Keeping one direction of a positive remainder for a Morse-like well

(a) A particle on the line has H = −d²/dx² + V with V = 9e^(−3x) + (1/2)e^(−2x) − 16e^(−x) (ħ²/2m = 1). E₀ is its lowest energy. Compare V with a solvable potential, then improve that bound by the Cauchy–Schwarz inequality.
(b) As in (a), with V = 9e^(−3x) + e^(−2x) − 16e^(−x).
(c) As in (a), with V = 9e^(−3x) + 4e^(−2x) − 16e^(−x).

Bounds are rounded outwards (lower ones down, upper ones up). Percentages come from the rounded numbers as printed.

(a) Put y = e^(−x) > 0, so that y′ = −y and V = 9y³ + y²/2 − 16y.

With the Morse potential V₀ = 81y²/4 − 27y, H₀ has levels eₙ = −(5/2 − n)² for n < 5/2, and a continuum from 0. It has φ = y^(5/2) e^(−9y/2) at energy e₀ = −25/4 and a gap Δ = 4 above it. The remainder P = V − V₀ is nonnegative,
  V − V₀ = 9y³ − 79y²/4 + 11y = 9y(y − 79/72)² + 95y/576 ≥ 0
and dropping it gives E₀ ≥ −25/4.

Keep instead P ≥ |Pφ⟩⟨Pφ|/⟨P⟩ and H₀ ≥ e₀ + Δ(1 − |φ⟩⟨φ|). Their sum exceeds e₀ by at least the lower eigenvalue δ of a 2 × 2 matrix on the span of φ and Pφ, with trace Δ + ⟨P²⟩/⟨P⟩ and determinant Δ⟨P⟩. Averaging over the normalized φ², ⟨yⁿ⁺¹⟩/⟨yⁿ⟩ = (n + 5)/9, so ⟨y⟩ = 5/9, ⟨y²⟩ = 10/27, ⟨y³⟩ = 70/243, ⟨y⁴⟩ = 560/2187, ⟨y⁵⟩ = 560/2187 and ⟨y⁶⟩ = 5600/19683. Then
  ⟨P⟩ = ⟨9y³ − 79y²/4 + 11y⟩ = 70/27 − 395/54 + 55/9 = 25/18
  ⟨P²⟩ = ⟨81y⁶ − 711y⁵/2 + 9409y⁴/16 − 869y³/2 + 121y²⟩ = 5600/243 − 22120/243 + 329315/2187 − 30415/243 + 1210/27 = 4910/2187
  trace = 4 + (4910/2187)/(25/18) = 6824/1215 and determinant = 50/9
so E₀ ≥ −25/4 + δ = −25/4 + 3412/1215 − √((3412/1215)² − 50/9) > −4.969. From above, φ itself gives E₀ ≤ −25/4 + 25/18 = −175/36 < −4.861.

Take ψ = (1 − 3y/8)φ with φ = y^(5/2) e^(−15y/4), so that ψ′/φ = −45y²/32 + 81y/16 − 5/2. Averaging over the normalized φ², ⟨yⁿ⁺¹⟩/⟨yⁿ⟩ = 2(n + 5)/15, so ⟨y⟩ = 2/3, ⟨y²⟩ = 8/15, ⟨y³⟩ = 112/225, ⟨y⁴⟩ = 1792/3375 and ⟨y⁵⟩ = 3584/5625. Then
  norm = ⟨9y²/64 − 3y/4 + 1⟩ = 3/40 − 1/2 + 1 = 23/40
  kinetic = ⟨2025y⁴/1024 − 3645y³/256 + 8361y²/256 − 405y/16 + 25/4⟩ = 21/20 − 567/80 + 2787/160 − 135/8 + 25/4 = 121/160
  potential = ⟨81y⁵/64 − 855y⁴/128 + 51y³/8 + 25y²/2 − 16y⟩ = 504/625 − 266/75 + 238/75 + 20/3 − 32/3 = −6688/1875
and E₀ ≤ (121/160 − 6688/1875)/(23/40) < −4.888.

So −4.969 ≤ E₀ ≤ −4.888, a gap of 2.7% of the zero-point energy (3.03). Numerically (uncertified) E₀ ≈ −4.8913. On the same scale the lower bounds −6.250 and −4.969 miss it by 45% and 2.6%, and the upper bounds −4.861 and −4.888 by 1.0% and 0.11%. The projection recovers 94% of what dropping P lost.

(b) Put y = e^(−x) > 0, so that y′ = −y and V = 9y³ + y² − 16y.

With the Morse potential V₀ = 81y²/4 − 27y, H₀ has levels eₙ = −(5/2 − n)² for n < 5/2, and a continuum from 0. It has φ = y^(5/2) e^(−9y/2) at energy e₀ = −25/4 and a gap Δ = 4 above it. The remainder P = V − V₀ is nonnegative,
  V − V₀ = 9y³ − 77y²/4 + 11y = 9y(y − 77/72)² + 407y/576 ≥ 0
and dropping it gives E₀ ≥ −25/4.

Averaging over the normalized φ², ⟨yⁿ⁺¹⟩/⟨yⁿ⟩ = (n + 5)/9, so ⟨y⟩ = 5/9, ⟨y²⟩ = 10/27, ⟨y³⟩ = 70/243, ⟨y⁴⟩ = 560/2187, ⟨y⁵⟩ = 560/2187 and ⟨y⁶⟩ = 5600/19683. Then
  ⟨P⟩ = ⟨9y³ − 77y²/4 + 11y⟩ = 70/27 − 385/54 + 55/9 = 85/54
  ⟨P²⟩ = ⟨81y⁶ − 693y⁵/2 + 9097y⁴/16 − 847y³/2 + 121y²⟩ = 5600/243 − 21560/243 + 318395/2187 − 29645/243 + 1210/27 = 5960/2187
  trace = 4 + (5960/2187)/(85/54) = 7892/1377 and determinant = 170/27
so E₀ ≥ −25/4 + δ = −25/4 + 3946/1377 − √((3946/1377)² − 170/27) > −4.769. From above, φ itself gives E₀ ≤ −25/4 + 85/54 = −505/108 < −4.675.

Take ψ = (1 − 5y/12)φ with φ = y^(5/2) e^(−15y/4), so that ψ′/φ = −25y²/16 + 125y/24 − 5/2. Averaging over the normalized φ², ⟨yⁿ⁺¹⟩/⟨yⁿ⟩ = 2(n + 5)/15, so ⟨y⟩ = 2/3, ⟨y²⟩ = 8/15, ⟨y³⟩ = 112/225, ⟨y⁴⟩ = 1792/3375 and ⟨y⁵⟩ = 3584/5625. Then
  norm = ⟨25y²/144 − 5y/6 + 1⟩ = 5/54 − 5/9 + 1 = 29/54
  kinetic = ⟨625y⁴/256 − 3125y³/192 + 20125y²/576 − 625y/24 + 25/4⟩ = 35/27 − 875/108 + 4025/216 − 625/36 + 25/4 = 155/216
  potential = ⟨25y⁵/16 − 1055y⁴/144 + 97y³/18 + 43y²/3 − 16y⟩ = 224/225 − 23632/6075 + 5432/2025 + 344/45 − 32/3 = −19648/6075
and E₀ ≤ (155/216 − 19648/6075)/(29/54) < −4.686.

So −4.769 ≤ E₀ ≤ −4.686, a gap of 2.8% of the zero-point energy (2.96). Numerically (uncertified) E₀ ≈ −4.6901. On the same scale the lower bounds −6.250 and −4.769 miss it by 53% and 2.7%, and the upper bounds −4.675 and −4.686 by 0.51% and 0.14%. The projection recovers 95% of what dropping P lost.

(c) Put y = e^(−x) > 0, so that y′ = −y and V = 9y³ + 4y² − 16y.

With the Morse potential V₀ = 25y² − 30y, H₀ has levels eₙ = −(5/2 − n)² for n < 5/2, and a continuum from 0. It has φ = y^(5/2) e^(−5y) at energy e₀ = −25/4 and a gap Δ = 4 above it. The remainder P = V − V₀ is nonnegative,
  V − V₀ = 9y³ − 21y² + 14y = 9y(y − 7/6)² + 7y/4 ≥ 0
and dropping it gives E₀ ≥ −25/4.

Averaging over the normalized φ², ⟨yⁿ⁺¹⟩/⟨yⁿ⟩ = (n + 5)/10, so ⟨y⟩ = 1/2, ⟨y²⟩ = 3/10, ⟨y³⟩ = 21/100, ⟨y⁴⟩ = 21/125, ⟨y⁵⟩ = 189/1250 and ⟨y⁶⟩ = 189/1250. Then
  ⟨P⟩ = ⟨9y³ − 21y² + 14y⟩ = 189/100 − 63/10 + 7 = 259/100
  ⟨P²⟩ = ⟨81y⁶ − 378y⁵ + 693y⁴ − 588y³ + 196y²⟩ = 15309/1250 − 35721/625 + 14553/125 − 3087/25 + 294/5 = 8547/1250
  trace = 4 + (8547/1250)/(259/100) = 166/25 and determinant = 259/25
so E₀ ≥ −25/4 + δ = −25/4 + 83/25 − √((83/25)² − 259/25) > −3.744. From above, φ itself gives E₀ ≤ −25/4 + 259/100 = −183/50 = −3.66.

Take ψ = (1 − 2y/5)φ with φ = y² e^(−18y/5), so that ψ′/φ = −36y²/25 + 24y/5 − 2. Averaging over the normalized φ², ⟨yⁿ⁺¹⟩/⟨yⁿ⟩ = 5(n + 4)/36, so ⟨y⟩ = 5/9, ⟨y²⟩ = 125/324, ⟨y³⟩ = 625/1944, ⟨y⁴⟩ = 21875/69984 and ⟨y⁵⟩ = 109375/314928. Then
  norm = ⟨4y²/25 − 4y/5 + 1⟩ = 5/81 − 4/9 + 1 = 50/81
  kinetic = ⟨1296y⁴/625 − 1728y³/125 + 144y²/5 − 96y/5 + 4⟩ = 35/54 − 40/9 + 100/9 − 32/3 + 4 = 35/54
  potential = ⟨36y⁵/25 − 164y⁴/25 + 81y³/25 + 84y²/5 − 16y⟩ = 4375/8748 − 35875/17496 + 25/24 + 175/27 − 80/9 = −12755/4374
and E₀ ≤ (35/54 − 12755/4374)/(50/81) = −496/135 < −3.674.

So −3.744 ≤ E₀ ≤ −3.674, a gap of 2.7% of the zero-point energy (2.56). Numerically (uncertified) E₀ ≈ −3.6786. On the same scale the lower bounds −6.250 and −3.744 miss it by 100% and 2.6%, and the upper bounds −3.660 and −3.674 by 0.73% and 0.18%. The projection recovers 97% of what dropping P lost.